Ground-state bootstrap of three planar rotors with chiral coupling

The angles φⱼ have period 2π, and nⱼ = −i ∂/∂φⱼ has no cut-off. H = n₁² + n₂² + n₃² + V, with
  V = −6 cos 2φ₁ + 3 sin(φ₁ − φ₂) − 6 cos 2φ₂ + 3 sin(φ₂ − φ₃) − 6 cos 2φ₃.
Bound the ground energy E₀ on both sides.

Bounds are rounded outwards (lower ones down, upper ones up). Gaps and growth factors come from the printed numbers.

The ground state is invariant under (φ₁, φ₂, φ₃) → (−φ₁, −φ₂ + π, −φ₃), (φ₁, φ₂, φ₃) → (φ₁ + π, φ₂ + π, φ₃ + π) and (φ₁, φ₃) → (φ₃ + π, φ₁ + π). For an angle θ, write i[H, θ] = 2κm with [θ, m] = i, and V′ = i[m, V]. The stationarity of m sin tθ is the recursion 2κt⟨m cos tθ m⟩ = ⟨V′ sin tθ⟩ − ½κt³⟨cos tθ⟩. For instance, at t = 1:
  θ = 2φ₁: κ = 4, m = 0.5n₁, V′ = 6 sin 2φ₁ + 1.5 cos(φ₁ − φ₂)
    ⟨m cos θ m⟩ = (12 − 8⟨cos 2φ₁⟩ + 3⟨sin(φ₁ + φ₂)⟩ − 12⟨cos 4φ₁⟩ + 3⟨sin(3φ₁ − φ₂)⟩)/32
  θ = φ₁ − φ₂: κ = 2, m = 0.5n₁ − 0.5n₂, V′ = 6 sin 2φ₁ + 3 cos(φ₁ − φ₂) − 6 sin 2φ₂ − 1.5 cos(φ₂ − φ₃)
    ⟨m cos θ m⟩ = (24⟨cos(φ₁ + φ₂)⟩ − 3⟨sin(φ₁ − φ₃)⟩ − 4⟨cos(φ₁ − φ₂)⟩ − 12⟨cos(3φ₁ − φ₂)⟩ + 6⟨sin(2φ₁ − 2φ₂)⟩ − 3⟨sin(φ₁ − 2φ₂ + φ₃)⟩ − 12⟨cos(φ₁ − 3φ₂)⟩)/16
  θ = 2φ₂: κ = 4, m = 0.5n₂, V′ = −1.5 cos(φ₁ − φ₂) + 6 sin 2φ₂ + 1.5 cos(φ₂ − φ₃)
    ⟨m cos θ m⟩ = (12 − 3⟨sin(φ₁ + φ₂)⟩ − 8⟨cos 2φ₂⟩ + 3⟨sin(φ₂ + φ₃)⟩ + 3⟨sin(φ₁ − 3φ₂)⟩ − 12⟨cos 4φ₂⟩ + 3⟨sin(3φ₂ − φ₃)⟩)/32

For a real periodic F, H is the local energy ε = (H exp F)/exp F plus a positive form in the operators ∂ⱼ − ∂ⱼF. Take
  F = 0.7 cos 2φ₁ − 0.4 sin(φ₁ − φ₂) + 0.7 cos 2φ₂ − 0.4 sin(φ₂ − φ₃) + 0.7 cos 2φ₃
  ∂₁F = −1.4 sin 2φ₁ − 0.4 cos(φ₁ − φ₂)
  ∂₂F = 0.4 cos(φ₁ − φ₂) − 1.4 sin 2φ₂ − 0.4 cos(φ₂ − φ₃)
  ∂₃F = 0.4 cos(φ₂ − φ₃) − 1.4 sin 2φ₃
  ε = −3.26 − 3.2 cos 2φ₁ + 0.16 cos(φ₁ − φ₃) + 2.2 sin(φ₁ − φ₂) − 3.2 cos 2φ₂ + 2.2 sin(φ₂ − φ₃) − 3.2 cos 2φ₃ + 0.98 cos 4φ₁ − 0.56 sin(3φ₁ − φ₂) − 0.16 cos(2φ₁ − 2φ₂) + 0.16 cos(φ₁ − 2φ₂ + φ₃) − 0.56 sin(φ₁ − 3φ₂) + 0.98 cos 4φ₂ − 0.56 sin(3φ₂ − φ₃) − 0.16 cos(2φ₂ − 2φ₃) − 0.56 sin(φ₂ − 3φ₃) + 0.98 cos 4φ₃
A sum of squares proves ε ≥ −11.5, so E₀ ≥ −11.5.

At level L, an operator O combines products of up to L of V's exponentials, and of up to L − 1 with one nⱼ. Every state has ⟨O†O⟩ ≥ 0, and the ground state is stationary and has ⟨O†[H, O]⟩ ≥ 0 too. The least and greatest ⟨H⟩ that they allow bound E₀, by exactly checked semidefinite duals. The gap is from the lower bound to the best trial energy, relative to the zero-point energy, E₀ − min V ≈ 9.45.

L | operators | lower, from ⟨O†O⟩ alone | lower | upper | gap | seconds
1 | 14 | −11.04 | −10.68 | none | 0.11 | 0.1
2 | 86 | −9.79 | −9.690 | −6.73 | 0.0054 | 7

Trial states give E₀ ≤ −9.53 (a product state) and E₀ ≤ −9.639 (all |nⱼ| ≤ 9). With constraints left out at level 2:

restriction | lower | distance from the best trial energy grows by
no exponential multiplies an nⱼ | −9.93 | ×5.7
only multiples of one term's angle | −9.77 | ×2.6
⟨O†[H, O]⟩ ≥ 0 only at level 1, stationarity kept | −9.78 | ×2.8
no product of two exponentials | −9.89 | ×4.9
no new operator uses 2φ₁ or 2φ₃ | −10.02 | ×7.5

The constraints bound other means too. The last two columns are uncertified.

mean of | certified at level 2, with ⟨H⟩ ≤ the trial energy | an optimum of ⟨O†O⟩ ≥ 0 at level 1 | product state
sin(φ₁ − φ₂) | [−0.405, −0.341] | −0.40 | −0.35
cos 2φ₁ | [0.664, 0.698] | 0.69 | 0.69
cos 2φ₂ | [0.47, 0.60] | 0.58 | 0.58
n₁² | [1.34, 1.52] | 1.06 | 1.46
n₁n₂ | [−0.100, −0.035] | −0.090 | 0 within 10⁻⁴

Second-order perturbation theory gives −18.00, which is provably too low. The harmonic approximation min V + ½Σω, with min V ≈ −19.092 and ω ≈ 6.67, 6.99, 7.14, gives −8.692, which is provably too high.